# Superexchange as a rigorous lower bound: two C–H σ bonds and one empty orbital of methyllithium with its C–H3, C–H4 and C–H5 bonds stretched to 1.70 Å

Methyllithium (CH₃Li, SMILES [Li]C), with its C–H3, C–H4 and C–H5 bonds stretched from 1.09 to 1.70 Å. We keep 4 electrons in 5 atom-centred combinations of RHF/def2-SVP orbitals, and freeze the other 8. They are 1 = sp(C→H3), 2 = s(H3), 3 = sp(C→H4), 4 = s(H4), 5 = sp(Li). Only the Coulomb integrals (pp|qq) and the larger exchange integrals (pq|pq) are kept, and the mean field of the others is included in h.

H = Σ h_pq E_pq + ½ Σ (pq|rs) (E_pq E_rs − δ_qr E_ps), where E_pq = a†_p↑ a_q↑ + a†_p↓ a_q↓. It is defined by these rounded integrals, in units of 5 millihartree, with h_pq = h_qp and (pq|rs) = (qp|rs) = (rs|pq). Any others are zero.
h11 = −304, h22 = −248, h33 = −304, h44 = −248, h55 = −107, h12 = −33, h13 = −8, h14 = −4, h15 = 2, h23 = −4, h24 = −3, h25 = 2, h34 = −33, h35 = 2, h45 = 2
(11|11) = 133, (11|22) = 71, (11|33) = 112, (11|44) = 56, (11|55) = 31, (22|22) = 135, (22|33) = 56, (22|44) = 38, (22|55) = 25, (33|33) = 133, (33|44) = 71, (33|55) = 31, (44|44) = 135, (44|55) = 25, (55|55) = 57
(13|13) = 10

Proved bounds are rounded outwards, and the gaps between them come from the printed numbers. Means, estimates and other approximate numbers below are rounded one at a time, so a list of them can miss its exact total in the last digit, and one that shows as zero may just be small. The bounds and gains that are used to compare choices come from unrounded coefficients, so a proof with rounded ones can differ from them. Choices that are combined are tuned again together, so their gains do not simply add.

The aim is to bound the lowest energy E of 4 electrons from below, starting from the limit of weak hopping. Write n_p = E_pp, T_pq = E_pq + E_qp and S_p for the spin in orbital p, with numbers in place of subscripts, as in T12.

## Charges, spins and hops

An exchange integral K = (pq|pq) contributes −2K S_p·S_q − ½ K n_p n_q, and also moves a pair between the occupations (n_p, n_q) = (2, 0) and (0, 2) with the amplitude K. Adding K to the energy of each of those two makes that pair hopping a square. Dropping these squares leaves
H ≥ D − 33 T12 − 8 T13 − 4 T14 + 2 T15 − 4 T23 − 3 T24 + 2 T25 − 33 T34 + 2 T35 + 2 T45 − 20 S1·S3,
where D depends only on the occupations. It is Σ h_pp n_p, plus (pp|pp) for each doubly occupied orbital, plus ((pp|qq) − ½ K) n_p n_q for each p < q, less K where they hold (2, 0) or (0, 2).

Writing the occupations of orbitals 1 to 5 in a row, D is lowest for 11110, where it is −705. If the hops t T_pq between two singly occupied orbitals lead to occupations that are higher by Δ and Δ′, second-order perturbation theory lowers their singlet by J ≈ 2t²/Δ + 2t²/Δ′. That is Anderson's superexchange, which is an estimate and not a bound.

| hop | t | rise in D | estimated J |
| --- | --- | --- | --- |
| T12 | −33 | 75 (to 20110), 51 (to 02110) | 71.75 |
| T13 | −8 | 16 (to 21010), 16 (to 01210) | 16.00 |
| T14 | −4 | 90 (to 21100), 66 (to 01120) | 0.84 |
| T15 | 2 | 44 (to 01111) | none |
| T23 | −4 | 66 (to 12010), 90 (to 10210) | 0.84 |
| T24 | −3 | 97 (to 12100), 97 (to 10120) | 0.37 |
| T25 | 2 | 63 (to 10111) | none |
| T34 | −33 | 75 (to 11200), 51 (to 11020) | 71.75 |
| T35 | 2 | 44 (to 11011) | none |
| T45 | 2 | 63 (to 11101) | none |

## A trial state

H is small enough to diagonalize numerically, so we use the ground state to choose the total spin and up to six ways to pair the spins. Start from a spin state Φ with the occupations 11110, creating the electrons in the order of their orbitals. A bracket [pq] means that the spins of p and q are ↑↓ − ↓↑. Then mix in the hops, with amplitudes that are tuned between 0 and twice the estimate −t/Δ, and rounded:
Φ = 5[12][34] − [13][24]
X = 0.34 E12 + 0.42 E21 + 0.06 E13 + 0.06 E31 + 0.07 E14 − 0.05 E51 + 0.07 E32 + 0.03 E24 + 0.03 E42 − 0.04 E52 + 0.34 E34 + 0.42 E43 − 0.05 E53 − 0.04 E54
ψ = (1 + X + X²/2) Φ
Summing exactly over its determinants gives, for the main couplings and hops,
⟨S1·S2⟩ ≈ −0.56, ⟨S3·S4⟩ ≈ −0.56
⟨T12⟩ ≈ 1.62, ⟨T34⟩ ≈ 1.62
The hops contribute −108.83 to its energy and the rest of H −677.91, both rounded up, so E ≤ −786.74.

## Completing the square on each hop

When orbitals p and q hold two electrons, T_pq connects only their singlet |s⟩ to |20⟩ and |02⟩, each with the amplitude √2. For any α, α′ > 0 take the vectors x = α|20⟩ + √2 t|s⟩ and y = α′|02⟩ + √2 t|s⟩. The nonnegative operator xx†/α + yy†/α′ is then that part of t T_pq, plus α|20⟩⟨20| + α′|02⟩⟨02| + J|s⟩⟨s|. When they hold one or three electrons, T_pq has the eigenvalues ±1, so t T_pq + |t| ≥ 0. Altogether,
t T_pq ≥ −F(n_p, n_q) − J |s⟩⟨s|, with J = 2t²/α + 2t²/α′,
where F(2, 0) = α, F(0, 2) = α′, F = |t| when n_p + n_q is odd, and F = 0 otherwise. On singly occupied orbitals |s⟩⟨s| = ¼ − S_p·S_q.

A larger α gives a smaller J, but it is taken from the energy of the ionic occupations, which mustn't sink below the rest. So α can be about Δ, less |t| for each other hop that the transfer leaves with an odd number of electrons, plus the spin energy that the transfer destroys. Occupations with two transfers limit the sum of two α, and at a fixed sum, Σ t²/α is least with each α in proportion to |t|. These values were tuned numerically, and each J is rounded up. To allow for rounding, the tuning for a proof keeps 1.5 millihartree to spare on all the occupations but those of Φ.

| hop | Σ of the sizes of the other hops at its ends | α | α′ | J |
| --- | --- | --- | --- | --- |
| T12 | 23 | 86 | 89 | 49.8 |
| T13 | 78 | 11 | 11 | 23.28 |
| T14 | 81 | 53 | 32 | 1.61 |
| T15 | 51 | 0.32 | 25 | 25.32 |
| T23 | 81 | 32 | 53 | 1.61 |
| T24 | 78 | 4.3 | 4.3 | 8.38 |
| T25 | 46 | 0.87 | 59 | 9.34 |
| T34 | 23 | 86 | 89 | 49.8 |
| T35 | 51 | 0.32 | 25 | 25.32 |
| T45 | 46 | 0.87 | 59 | 9.34 |

A hop that has an odd number of electrons in 11110 itself would lose a whole |t| there. But its two values of F need only have a product of at least t², so move most of the cost to the other side:
T15: F(0, 1) = 12 and F(1, 0) = 0.34
T25: F(0, 1) = 11 and F(1, 0) = 0.37
T35: F(0, 1) = 12 and F(1, 0) = 0.34
T45: F(0, 1) = 11 and F(1, 0) = 0.37

Now H is at least D − Σ F plus spin terms. These are −J/4 for each hop whose orbitals are both singly occupied, and the Heisenberg model
49.8 S1·S2 + 3.28 S1·S3 + 1.61 S1·S4 + 25.32 S1·S5 + 1.61 S2·S3 + 8.38 S2·S4 + 9.34 S2·S5 + 49.8 S3·S4 + 25.32 S3·S5 + 9.34 S4·S5

## Bounding the spins

In 11110 only orbitals 1, 2, 3 and 4 have spins, so concentrate on the couplings among those, and bound each of the others by itself. Each S_p·S_q lies between −¾ and ¼, which gives about −85.86. But a spin can't satisfy all its couplings at once, so split the model into clusters and bound each whole. Three spins with the couplings a, b and c have their lowest doublet at −(a + b + c)/4 − ½ √(a² + b² + c² − ab − bc − ca), because adding (a + b + c)/4 leaves an operator whose square is constant on doublets. The formula for three spins also gives the lowest singlet of four spins, with a, b, c = J12 + J34, J13 + J24, J14 + J23 in terms of their couplings. Every level of four spins that isn't a singlet appears among the four states with one spin down.

- 49.8 S1·S2 + 3.28 S1·S3 + 1.61 S1·S4 + 1.61 S2·S3 + 8.38 S2·S4 + 49.8 S3·S4 has a, b, c = 99.6, 11.66, 3.22, so the lowest singlet is near −74.84, the lowest state with one spin down near −27.14 and the state with all spins up near 28.62. It is at least −74.85.

With −J/4 for each hop between lone spins, summed and rounded down, the spin terms in 11110 are at least −74.85 − 33.62 = −108.47.

## Checking the occupations

An empty or doubly occupied orbital has no spin, so it drops out of its clusters, and what is left of each is bounded in the same way, rounding down. What remains is a classical problem: to find the lowest total among the 45 ways to occupy the orbitals. The closest contenders are these.

| occupations | D − D(11110) | Σ F | spin terms, at least | total |
| --- | --- | --- | --- | --- |
| 11110 | 0 | 1.42 | −108.47 | −109.89 |
| 11011 and one more with the same numbers | 44 | 57 | −96.51 | −109.51 |
| 11020 and one more with the same numbers | 51 | 109.58 | −49.8 | −108.38 |
| 11101 and one more with the same numbers | 63 | 51 | −116.03 | −104.03 |
| 20011 and one more with the same numbers | 64 | 162 | −9.35 | −107.35 |
| 20020 and one more with the same numbers | 83 | 191.49 | 0 | −108.49 |
| 20101 and one more with the same numbers | 126 | 208 | −25.32 | −107.32 |
| 02020 | 135 | 243.74 | 0 | −108.74 |
| 20002 and one more with the same numbers | 187 | 293 | 0 | −106 |

The other 29 have totals of at least −95.64. Hence E ≥ −705 − 109.89 = −814.89.

The lower bound is at most 28.15 below the upper bound. Evaluating each nonnegative part in ψ shows where that slack lies.

| part | slack |
| --- | --- |
| the squares for T12 | 4.29 |
| the squares for T34 | 4.29 |
| the squares for the weaker hops | 13.37 |
| the squares for pair hopping | 0.44 |
| the bounds on the spin terms | 1.58 |
| occupations whose total isn't the lowest | 4.18 |

## Letting α depend on the other orbitals

A transfer can cost much less once other electrons have moved, and a single α has to respect the cheapest case. The least rise in D for each of the main hops between lone spins, first from 11110 and then from any occupations with one electron at each of its ends, is: T12, 51 and 8; T13, 16 and −14; T14, 66 and 23; T23, 66 and 23; T24, 97 and 67; T34, 51 and 8.

The other orbitals' occupations commute with T_pq, so its squares may depend on them. When they differ from those in 11110, use other values β and β′ in place of α and α′. The singlet then costs 2t²/β + 2t²/β′, and any excess over J, rounded up, becomes F(1, 1).

With everything optimized again and nothing rounded, the bound would be about −814.30 without any β. From there, using β for one hop would gain (computed, not proved): T12, 4.46; T13, 4.33; T14, 0.19; T23, 0.19; T24, 2.05; T34, 4.46. Doing it for all of these would gain 8.88. A hop can help with others though not alone, so start from all of them, and leave out each in turn, smallest gain first, if nine tenths of that total remains. Do it for T12, T13, T24 and T34.

| hop | α | α′ | J | β, β′ and F(1, 1) |
| --- | --- | --- | --- | --- |
| T12 | 104 | 80 | 48.17 | 84, 88, 2.51 |
| T13 | 28 | 28 | 9.15 | 5.8, 5.8, 34.99 |
| T14 | 56 | 28 | 1.72 | none |
| T15 | 1 | 51 | 8.16 | none |
| T23 | 28 | 56 | 1.72 | none |
| T24 | 81 | 81 | 0.45 | 2.9, 2.9, 11.97 |
| T25 | 1 | 44 | 8.19 | none |
| T34 | 104 | 80 | 48.17 | 84, 88, 2.51 |
| T35 | 1 | 51 | 8.16 | none |
| T45 | 1 | 44 | 8.19 | none |

T15: F(0, 1) = 13 and F(1, 0) = 0.31
T25: F(0, 1) = 11 and F(1, 0) = 0.37
T35: F(0, 1) = 13 and F(1, 0) = 0.31
T45: F(0, 1) = 11 and F(1, 0) = 0.37

The clusters become
- 48.17 S1·S2 − 10.85 S1·S3 + 1.72 S1·S4 + 1.72 S2·S3 + 0.45 S2·S4 + 48.17 S3·S4 has a, b, c = 96.34, −10.4, 3.44, so the lowest singlet is near −72.61, the lowest state with one spin down near −27.54 and the state with all spins up near 22.35. It is at least −72.62.

With −J/4 for each hop between lone spins, summed and rounded down, the spin terms in 11110 are at least −72.62 − 27.35 = −99.97.

| occupations | D − D(11110) | Σ F | spin terms, at least | total |
| --- | --- | --- | --- | --- |
| 11110 | 0 | 1.36 | −99.97 | −101.33 |
| 21010 and one more with the same numbers | 16 | 115.71 | −0.46 | −100.17 |
| 11011 and one more with the same numbers | 44 | 72.48 | −73.28 | −101.76 |
| 11020 and one more with the same numbers | 51 | 103.19 | −48.18 | −100.37 |
| 11101 and one more with the same numbers | 63 | 88.5 | −75.97 | −101.47 |
| 20011 and one more with the same numbers | 64 | 155.8 | −8.2 | −100 |
| 20110 and one more with the same numbers | 75 | 127.19 | −48.18 | −100.37 |
| 20020 and one more with the same numbers | 83 | 182.7 | 0 | −99.7 |
| 12100 and one more with the same numbers | 97 | 191.61 | −5.01 | −99.62 |
| 02020 | 135 | 234 | 0 | −99 |

The other 27 have totals of at least −99. Hence E ≥ −705 − 101.76 = −806.76.

The lower bound is at most 20.02 below the upper bound. Evaluating each nonnegative part in ψ shows where that slack lies.

| part | slack |
| --- | --- |
| the squares for T12 | 3.56 |
| the squares for T34 | 3.56 |
| the squares for the weaker hops | 11.10 |
| the squares for pair hopping | 0.44 |
| the bounds on the spin terms | 0.30 |
| occupations whose total isn't the lowest | 1.07 |
| rounding of the total and of the rows above | −0.01 |

## Result

So −806.76 ≤ E ≤ −786.74 is proved for this Hamiltonian. The window is 20.02 wide (about 100 millihartree). Diagonalizing in floating point gives E ≈ −790.62, which isn't part of the proof.

# The same method for two C–H σ bonds and one empty orbital of methyllithium with its C–H3, C–H4 and C–H5 bonds stretched to 2.40 Å

Methyllithium (CH₃Li, SMILES [Li]C), with its C–H3, C–H4 and C–H5 bonds stretched from 1.09 to 2.40 Å. We keep 4 electrons in 5 atom-centred combinations of RHF/def2-SVP orbitals, and freeze the other 8. They are 1 = p(C→H3), 2 = s(H3), 3 = p(C→H4), 4 = s(H4), 5 = sp(Li). Only the Coulomb integrals (pp|qq) and the larger exchange integrals (pq|pq) are kept, and the mean field of the others is included in h.

H = Σ h_pq E_pq + ½ Σ (pq|rs) (E_pq E_rs − δ_qr E_ps), where E_pq = a†_p↑ a_q↑ + a†_p↓ a_q↓. It is defined by these rounded integrals, in units of 5 millihartree, with h_pq = h_qp and (pq|rs) = (qp|rs) = (rs|pq). Any others are zero.
h11 = −262, h22 = −212, h33 = −262, h44 = −212, h55 = −106, h12 = −14, h13 = −3, h14 = −1, h15 = 1, h23 = −1, h25 = 1, h34 = −14, h35 = 1, h45 = 1
(11|11) = 118, (11|22) = 51, (11|33) = 103, (11|44) = 43, (11|55) = 31, (22|22) = 119, (22|33) = 43, (22|44) = 28, (22|55) = 23, (33|33) = 118, (33|44) = 51, (33|55) = 31, (44|44) = 119, (44|55) = 23, (55|55) = 56
(13|13) = 7

The aim is to bound the lowest energy E of 4 electrons from below, starting from the limit of weak hopping.

## Charges, spins and hops

An exchange integral K = (pq|pq) contributes −2K S_p·S_q − ½ K n_p n_q, and also moves a pair between the occupations (n_p, n_q) = (2, 0) and (0, 2) with the amplitude K. Adding K to the energy of each of those two makes that pair hopping a square. Dropping these squares leaves
H ≥ D − 14 T12 − 3 T13 − T14 + T15 − T23 + T25 − 14 T34 + T35 + T45 − 14 S1·S3,
where D depends only on the occupations. It is Σ h_pp n_p, plus (pp|pp) for each doubly occupied orbital, plus ((pp|qq) − ½ K) n_p n_q for each p < q, less K where they hold (2, 0) or (0, 2).

Writing the occupations of orbitals 1 to 5 in a row, D is lowest for 11110, where it is −632.5.

| hop | t | rise in D | estimated J |
| --- | --- | --- | --- |
| T12 | −14 | 88.5 (to 20110), 46.5 (to 02110) | 12.86 |
| T13 | −3 | 11.5 (to 21010), 11.5 (to 01210) | 3.13 |
| T14 | −1 | 96.5 (to 21100), 54.5 (to 01120) | 0.06 |
| T15 | 1 | 39.5 (to 01111) | none |
| T23 | −1 | 54.5 (to 12010), 96.5 (to 10210) | 0.06 |
| T25 | 1 | 69 (to 10111) | none |
| T34 | −14 | 88.5 (to 11200), 46.5 (to 11020) | 12.86 |
| T35 | 1 | 39.5 (to 11011) | none |
| T45 | 1 | 69 (to 11101) | none |

## A trial state

H is small enough to diagonalize numerically, so we use the ground state to choose the total spin and up to six ways to pair the spins. Start from a spin state Φ with the occupations 11110, creating the electrons in the order of their orbitals. A bracket [pq] means that the spins of p and q are ↑↓ − ↓↑. Then mix in the hops, with amplitudes that are tuned between 0 and twice the estimate −t/Δ, and rounded:
Φ = 5[12][34] − [13][24]
X = 0.16 E12 + 0.26 E21 + 0.09 E13 + 0.09 E31 + 0.01 E14 + 0.01 E41 − 0.03 E51 + 0.01 E23 + 0.01 E32 − 0.02 E52 + 0.16 E34 + 0.26 E43 − 0.03 E53 − 0.02 E54
ψ = (1 + X + X²/2) Φ
Summing exactly over its determinants gives, for the main couplings and hops,
⟨S1·S2⟩ ≈ −0.64, ⟨S1·S3⟩ ≈ 0.09, ⟨S3·S4⟩ ≈ −0.64
⟨T12⟩ ≈ 1.26, ⟨T34⟩ ≈ 1.26
The hops contribute −35.695 to its energy and the rest of H −619.298, both rounded up, so E ≤ −654.99.

## Completing the square on each hop

These values were tuned numerically, and each J is rounded up.

| hop | Σ of the sizes of the other hops at its ends | α | α′ | J |
| --- | --- | --- | --- | --- |
| T12 | 7 | 54 | 56 | 14.26 |
| T13 | 32 | 4.9 | 4.9 | 7.35 |
| T14 | 33 | 68 | 25 | 0.11 |
| T15 | 21 | 0.12 | 8.4 | 16.91 |
| T23 | 33 | 25 | 68 | 0.11 |
| T25 | 18 | 0.39 | 27 | 5.21 |
| T34 | 7 | 54 | 56 | 14.26 |
| T35 | 21 | 0.12 | 8.4 | 16.91 |
| T45 | 18 | 0.39 | 27 | 5.21 |

A hop that has an odd number of electrons in 11110 itself would lose a whole |t| there. But its two values of F need only have a product of at least t², so move most of the cost to the other side:
T15: F(0, 1) = 10 and F(1, 0) = 0.1
T25: F(0, 1) = 11 and F(1, 0) = 0.1
T35: F(0, 1) = 10 and F(1, 0) = 0.1
T45: F(0, 1) = 11 and F(1, 0) = 0.1

Now H is at least D − Σ F plus spin terms. These are −J/4 for each hop whose orbitals are both singly occupied, and the Heisenberg model
14.26 S1·S2 − 6.65 S1·S3 + 0.11 S1·S4 + 16.91 S1·S5 + 0.11 S2·S3 + 5.21 S2·S5 + 14.26 S3·S4 + 16.91 S3·S5 + 5.21 S4·S5

## Bounding the spins

In 11110 only orbitals 1, 2, 3 and 4 have spins, so concentrate on the couplings among those, and bound each of the others by itself. Each S_p·S_q lies between −¾ and ¼, which gives about −23.22. But a spin can't satisfy all its couplings at once, so split the model into clusters and bound each whole.

- 14.26 S1·S2 − 6.65 S1·S3 + 0.11 S1·S4 + 0.11 S2·S3 + 14.26 S3·S4 has a, b, c = 28.52, −6.65, 0.22, so the lowest singlet is near −21.67, the lowest state with one spin down near −8.85 and the state with all spins up near 5.52. It is at least −21.67.

With −J/4 for each hop between lone spins, summed and rounded down, the spin terms in 11110 are at least −21.67 − 9.03 = −30.7.

## Checking the occupations

What remains is a classical problem: to find the lowest total among the 45 ways to occupy the orbitals. The closest contenders are these.

| occupations | D − D(11110) | Σ F | spin terms, at least | total |
| --- | --- | --- | --- | --- |
| 11110 | 0 | 0.4 | −30.7 | −31.1 |
| 21010 and one more with the same numbers | 11.5 | 35.22 | 0 | −23.72 |
| 11011 and one more with the same numbers | 39.5 | 28 | −41.64 | −30.14 |
| 11020 and one more with the same numbers | 46.5 | 61.59 | −14.27 | −29.36 |
| 20011 and one more with the same numbers | 72.5 | 95.9 | −5.22 | −28.62 |
| 20020 and one more with the same numbers | 86.5 | 115.41 | 0 | −28.91 |
| 21001 and one more with the same numbers | 88.5 | 109.9 | −5.22 | −26.62 |
| 02020 | 134.5 | 162.78 | 0 | −28.28 |
| 20101 and one more with the same numbers | 150.5 | 163 | −16.92 | −29.42 |
| 20200 | 218.5 | 244.24 | 0 | −25.74 |

The other 28 have totals of at least −12.66. Hence E ≥ −632.5 − 31.1 = −663.6.

The lower bound is at most 8.61 below the upper bound.

| part | slack |
| --- | --- |
| the squares for T12 | 1.41 |
| the squares for T34 | 1.41 |
| the squares for the weaker hops | 2.58 |
| the squares for pair hopping | 0.08 |
| the bounds on the spin terms | 0.16 |
| occupations whose total isn't the lowest | 2.97 |

## Letting α depend on the other orbitals

The least rise in D for each of the main hops between lone spins, first from 11110 and then from any occupations with one electron at each of its ends, is: T12, 46.5 and −2; T13, 11.5 and −4.5; T14, 54.5 and 22; T23, 54.5 and 22; T34, 46.5 and −2.

The other orbitals' occupations commute with T_pq, so its squares may depend on them. When they differ from those in 11110, use other values β and β′ in place of α and α′.

With everything optimized again and nothing rounded, the bound would be about −663.11 without any β. From there, using β for one hop would gain (computed, not proved): T12, 3.24; T13, 1.24; T14, 0.02; T23, 0.02; T34, 3.24. Doing it for all of these would gain 5.07. A hop can help with others though not alone, so start from all of them, and leave out each in turn, smallest gain first, if nine tenths of that total remains. Do it for T12 and T34.

| hop | α | α′ | J | β, β′ and F(1, 1) |
| --- | --- | --- | --- | --- |
| T12 | 93 | 51 | 11.91 | 48, 56, 3.26 |
| T13 | 6.7 | 6.7 | 5.38 | none |
| T14 | 64 | 23 | 0.12 | none |
| T15 | 0.18 | 10 | 11.32 | none |
| T23 | 23 | 64 | 0.12 | none |
| T25 | 0.38 | 29 | 5.34 | none |
| T34 | 93 | 51 | 11.91 | 48, 56, 3.26 |
| T35 | 0.18 | 10 | 11.32 | none |
| T45 | 0.38 | 29 | 5.34 | none |

T15: F(0, 1) = 10 and F(1, 0) = 0.1
T25: F(0, 1) = 11 and F(1, 0) = 0.1
T35: F(0, 1) = 10 and F(1, 0) = 0.1
T45: F(0, 1) = 11 and F(1, 0) = 0.1

The clusters become
- 11.91 S1·S2 − 8.62 S1·S3 + 0.12 S1·S4 + 0.12 S2·S3 + 11.91 S3·S4 has a, b, c = 23.82, −8.62, 0.24, so the lowest singlet is near −18.38, the lowest state with one spin down near −8.17 and the state with all spins up near 3.86. It is at least −18.39.

With −J/4 for each hop between lone spins, summed and rounded down, the spin terms in 11110 are at least −18.39 − 7.36 = −25.75.

| occupations | D − D(11110) | Σ F | spin terms, at least | total |
| --- | --- | --- | --- | --- |
| 11110 | 0 | 0.4 | −25.75 | −26.15 |
| 21010 and one more with the same numbers | 11.5 | 37.08 | 0 | −25.58 |
| 11011 and one more with the same numbers | 39.5 | 31.26 | −33.96 | −25.72 |
| 11020 and one more with the same numbers | 46.5 | 59.84 | −11.92 | −25.26 |
| 20011 and one more with the same numbers | 72.5 | 91.7 | −5.35 | −24.55 |
| 20020 and one more with the same numbers | 86.5 | 111.26 | 0 | −24.76 |
| 20110 and one more with the same numbers | 88.5 | 101.64 | −11.92 | −25.06 |
| 21001 and one more with the same numbers | 88.5 | 107.7 | −5.35 | −24.55 |
| 02020 | 134.5 | 158.76 | 0 | −24.26 |

The other 29 have totals of at least −13.82. Hence E ≥ −632.5 − 26.15 = −658.65.

The lower bound is at most 3.66 below the upper bound.

| part | slack |
| --- | --- |
| the squares for T12 | 0.43 |
| the squares for T34 | 0.43 |
| the squares for the weaker hops | 2.35 |
| the squares for pair hopping | 0.08 |
| the bounds on the spin terms | 0.05 |
| occupations whose total isn't the lowest | 0.30 |
| rounding of the total and of the rows above | 0.02 |

## Result

So −658.65 ≤ E ≤ −654.99 is proved for this Hamiltonian. The window is 3.66 wide (about 18 millihartree). Diagonalizing in floating point gives E ≈ −655.32, which isn't part of the proof.